The order of the levels of the smeared Cornell potential for strangeonium

In the continuum in three dimensions, H = −2∇² + V(r), in GeV and GeV⁻¹, for two quarks of mass 0.5, with V(r) = −0.6 erf(2r)/r + 0.18r. A level's label starts with its number of radial nodes plus one. In what order do the lowest levels come, and how short a proof does each step have?

Bounds are rounded outwards (lower ones down, upper ones up), and each staircase's heights away from the curve that it bounds, sometimes with an extra margin. Gaps between levels come from the printed numbers.

At a fixed energy ε, the reduced radial function obeys w″ = Qw, with Q = ℓ(ℓ + 1)/r² + 0.5(V − ε). By Sturm's theorem its zeros count the sector's levels below ε, and raising Q can only remove zeros. So a staircase above Q can prove that one level is below ε, and a staircase below Q that the next is above. The table lists consecutive levels from a validated integration, with the running number of states, not counting spin. It then gives the uncertified kinetic energy, the gap to the next level, between the middles of their intervals and relative to the lower one's kinetic energy, a separating ε, and the fewest steps found for the two staircases, with at most 60 each and round radii.

level | E between | states | ⟨T⟩ | gap | ε | steps
1s | 0.7023 and 0.7024 | 1 | 0.399 | 127% | 1 | 5 + 2
1p | 1.2082 and 1.2083 | 4 | 0.500 | 55% | 1.3 | 13 + 8
2s | 1.4845 and 1.4846 | 5 | 0.600 | 19% | 1.54 | 29 + 10
1d | 1.6003 and 1.6004 | 10 | 0.605 | 41% | 1.68 | 13 + 6
2p | 1.8493 and 1.8494 | 13 | 0.693 | 13% | 1.9 | 32 + 14
1f | 1.9420 and 1.9421 | 20 | 0.706 | 21% | 1.99 | 19 + 16
3s | 2.0918 and 2.0919 | 21 | 0.780 | 10% | – | none found
2d | 2.1712 and 2.1713 | 26 | 0.784 | 10% | 2.23 | 26 + 26
1g | 2.2530 and 2.2531 | 35 | 0.801 | – | – | –

Three of these pairs of staircases are written out below. On a step of height ±k², let a be k times its length. Then y = w′/w becomes k(y + k tanh a)/(k + y tanh a) for +k², and k(y − k tan a)/(k + y tan a) for −k². w starts at zero, and the last step adds a zero if it's entered with y < −k. A wall is an infinitely high step, which starts w at zero or ends the count. Each row gives the radius where a step ends, its height (proved in interval arithmetic), a, the new y and the zeros so far. The proof itself uses unrounded a and y.

For 1p < 1.3, Q = 2/r² − 0.65 + 0.09r − 0.3 erf(2r)/r, and a staircase above Q must give at least one zero:
r | height | a | y | zeros
0.59 | wall | – | ∞ | 0
1.1 | 4.689 | 1.104 | 2.700 | 0
1.55 | 0.83 | 0.4100 | 1.420 | 0
2 | 0.129 | 0.1616 | 0.9044 | 0
2.55 | −0.119 | 0.1897 | 0.5575 | 0
4.2 | −0.23 | 0.7913 | 0.03317 | 0
4.9 | −0.186 | 0.3019 | −0.09877 | 0
5.6 | −0.135 | 0.2572 | −0.2103 | 0
6.3 | −0.08 | 0.1980 | −0.3138 | 0
7.2 | −0.005 | 0.06364 | −0.4439 | 0
8.6 | 0.117 | 0.4789 | −0.6908 | 0
12 | 0.419 | 2.201 | 1.432 | 1
∞ | wall | – | – | 1

For 2s > 1.3, Q = −0.65 + 0.09r − 0.3 erf(2r)/r, and a staircase below Q must give at most one zero:
r | height | a | y | zeros
0.9 | −1.33 | 1.038 | 0.6802 | 0
1.6 | −0.9 | 0.6641 | −0.03993 | 0
4.2 | −0.7 | 2.175 | 1.096 | 1
5.5 | −0.35 | 0.7691 | 0.1873 | 1
6.7 | −0.21 | 0.5499 | −0.07488 | 1
8 | −0.1 | 0.4111 | −0.2372 | 1
9.9 | 0.03 | 0.3291 | −0.3225 | 1
∞ | 0.21 | – | k ≈ 0.4583 | 1

For 1d < 1.68, Q = 6/r² − 0.84 + 0.09r − 0.3 erf(2r)/r, and a staircase above Q must give at least one zero:
r | height | a | y | zeros
1.35 | wall | – | ∞ | 0
2.15 | 2.352 | 1.227 | 1.822 | 0
2.8 | 0.512 | 0.4651 | 1.013 | 0
3.4 | 0.071 | 0.1599 | 0.6584 | 0
4.1 | −0.103 | 0.2247 | 0.3983 | 0
5.9 | −0.187 | 0.7784 | −0.01472 | 0
6.7 | −0.148 | 0.3078 | −0.1387 | 0
7.5 | −0.098 | 0.2504 | −0.2467 | 0
8.3 | −0.042 | 0.1640 | −0.3505 | 0
9.3 | 0.035 | 0.1871 | −0.4833 | 0
11 | 0.173 | 0.7071 | −0.7862 | 0
15.5 | 0.561 | 3.370 | 0.8258 | 1
∞ | wall | – | – | 1

For 2p > 1.68, Q = 2/r² − 0.84 + 0.09r − 0.3 erf(2r)/r, and a staircase below Q must give at most one zero:
r | height | a | y | zeros
1.4 | 0.092 | 0.4246 | 0.7567 | 0
6.3 | −0.451 | 3.291 | 0.5609 | 1
7.6 | −0.271 | 0.6767 | 0.07651 | 1
8.8 | −0.161 | 0.4815 | −0.1211 | 1
10.5 | −0.057 | 0.4059 | −0.2860 | 1
∞ | 0.094 | – | k ≈ 0.3066 | 1

For 1f < 1.99, Q = 12/r² − 0.995 + 0.09r − 0.3 erf(2r)/r, and a staircase above Q must give at least one zero:
r | height | a | y | zeros
1.85 | wall | – | ∞ | 0
2.7 | 2.516 | 1.348 | 1.816 | 0
3.3 | 0.783 | 0.5309 | 1.124 | 0
3.8 | 0.314 | 0.2802 | 0.8252 | 0
4.2 | 0.1 | 0.1265 | 0.6512 | 0
4.6 | −0.008 | 0.03578 | 0.5140 | 0
5.1 | −0.079 | 0.1405 | 0.3768 | 0
5.7 | −0.133 | 0.2188 | 0.2404 | 0
6.9 | −0.165 | 0.4874 | 0.01912 | 0
7.5 | −0.146 | 0.2293 | −0.06924 | 0
8.1 | −0.12 | 0.2078 | −0.1486 | 0
8.6 | −0.093 | 0.1525 | −0.2112 | 0
9.1 | −0.064 | 0.1265 | −0.2723 | 0
9.7 | −0.025 | 0.09487 | −0.3437 | 0
10.5 | 0.031 | 0.1409 | −0.4390 | 0
11.5 | 0.105 | 0.3240 | −0.5861 | 0
13 | 0.223 | 0.7083 | −1.226 | 0
16.5 | 0.516 | 2.514 | 0.7553 | 1
∞ | wall | – | – | 1

For 3s > 1.99, Q = −0.995 + 0.09r − 0.3 erf(2r)/r, and a staircase below Q must give at most two zeros:
r | height | a | y | zeros
0.67 | −1.68 | 0.8684 | 1.097 | 0
1.1 | −1.36 | 0.5015 | 0.3020 | 0
1.55 | −1.17 | 0.4867 | −0.2356 | 0
3.3 | −1.05 | 1.793 | 2.130 | 1
4.1 | −0.79 | 0.7111 | 0.4452 | 1
4.9 | −0.7 | 0.6693 | −0.1525 | 1
7.2 | −0.62 | 1.811 | 1.710 | 2
8 | −0.39 | 0.4996 | 0.5489 | 2
8.6 | −0.32 | 0.3394 | 0.2600 | 2
9.1 | −0.26 | 0.2550 | 0.1122 | 2
9.8 | −0.21 | 0.3208 | −0.03701 | 2
10.5 | −0.15 | 0.2711 | −0.1486 | 2
11.5 | −0.08 | 0.2828 | −0.2724 | 2
12.5 | 0.01 | 0.1000 | −0.3603 | 2
14 | 0.1 | 0.4743 | −0.4440 | 2
∞ | 0.24 | – | k ≈ 0.4899 | 2